The transverse-field Ising model on a square orthobicupola, at Γ = 4

With Pauli matrices on 16 sites, H = C − Γ Σ Xᵢ and C = Σ J ZᵢZⱼ over 32 bonds:
J = 2 on 1–2, 3–4, 5–6, 7–8
J = 1 on 1–9, 1–13, 2–9, 2–13, 3–10, 3–14, 4–10, 4–14, 5–11, 5–15, 6–11, 6–15, 7–12, 7–16, 8–12, 8–16
J = −1 on 1–8, 2–3, 4–5, 6–7, 9–10, 9–12, 10–11, 11–12, 13–14, 13–16, 14–15, 15–16
Bound the lowest energy E₀.

Bounds are rounded outwards (lower ones down, upper ones up), and the values g(b) are rounded down before they are summed. Errors come from the printed bounds.

C is least, −20, in 18 configurations, such as {1…8} down, which frustrates 1–2, 3–4, 5–6, 7–8. So −20 − 16×4 = −84 ≤ E₀ ≤ −64, the energy with every X = 1. Give each site half of its bonds' energy, of size at most ½Σ|J|. Xᵢ anticommutes with that, so E₀ ≥ −8×√(4² + 2²) − 8×√(4² + 2.5²) ≥ −73.514.

No off-diagonal element is positive, so E₀ ≥ min Hψ/ψ over configurations, for any ψ > 0 (Barta). Take ψ = r^(C/2) with r = 0.8957. If flipping site i raises C by 2bᵢ, then Hψ/ψ = Σ g(bᵢ) with g(b) = −b/2 − 4×0.8957ᵇ, which is at least −4.807 at b = 5, −4.575 at 4, −4.375 at 3, −4.21 at 2, −4.083 at 1, −4 at 0, −3.966 at −1, −3.986 at −2, −4.067 at −3, −4.215 at −4, −4.439 at −5. The worst configuration at 7 of the 26 values of C:
C | configurations | down spins of the worst | Hψ/ψ
−20 | 18 | {1…8} | 8g(4) + 8g(1) ≥ −69.264
−18 | 48 | {1…7} | g(5) + 6g(4) + 2g(2) + 5g(1) + 2g(−1) ≥ −69.024
−16 | 232 | {1,2,3,4,6,7} | 2g(5) + 4g(4) + 4g(2) + 2g(1) + 4g(−1) ≥ −68.784
−4 | 6404 | {1,4,5,6,9} | g(5) + 2g(4) + g(3) + 2g(2) + 3g(1) + 2g(0) + g(−1) + 2g(−2) + 2g(−5) ≥ −67.817
6 | 4736 | {1,4,5,9,11,13,15} | 3g(5) + 2g(1) + g(−1) + 6g(−2) + g(−3) + 2g(−4) + g(−5) ≥ −67.405
14 | 1072 | {1,2,6,9,10,11,13} | g(4) + g(3) + g(2) + g(1) + g(0) + g(−1) + 3g(−2) + g(−3) + 2g(−4) + 4g(−5) ≥ −67.42
36 | 2 | {1,2,5,6,9,11,13,15} | 8g(−4) + 8g(−5) ≥ −69.232
The other 19 values of C give at least −68.592, so Barta's bound is E₀ ≥ −69.264.

The eigenvector certifies −66.47492 ≤ E₀ ≤ −66.47491. It has mean X ≈ 0.96, and weight ≈ 0.0030 on the 18 minima of C. Optimized Barta and Rayleigh bounds, with sizes counted after symmetry, and errors from that upper end relative to the 2.47491 that it gains below −64:
  log ψ ∝ C (1 parameter): −69.253 (112%) and −66.443 (1.3%)
  a weight per bond (4 parameters): −68.567 (85%) and −66.451 (0.97%)
  + ZᵢZⱼ at distance 2 (9 parameters, 0.2 s): −66.849 (15%) and −66.4736 (0.053%)
  + all ZᵢZⱼ (15 parameters, 0.2 s): −66.658 (7.4%) and −66.47473 (<0.01%)
  + any function of each bᵢ (20 parameters, 0.4 s): −66.527 (2.1%) and −66.47489 (<0.01%)
Minimizing ⟨H⟩ subject only to ⟨O†O⟩ ≥ 0 needs no enumeration. It gives −66.541 (2.7%; 47 moments) with O spanned by 1 and single Paulis, −66.541 (2.7%; 115 moments) with bond ZZ too and −66.4765 (0.064%; 855 moments, 3 s) with all bond strings.

The two simple lower bounds at other fields, each retuned, with wC shared out among the sites and the rest bounded by C's minimum:
Γ | w | anticommutation ≥ | r | Barta ≥ | E₀ ≤
0.25 | 0.1 | −23.39 | 0.56 | −21.32 | −20.43
1 | 0.3 | −33.33 | 0.7362 | −28.24 | −25.18
3 | 0.9 | −59.99 | 0.869 | −54.55 | −51.22
10 | 1 | −164.05 | 0.9534 | −162.39 | −161.04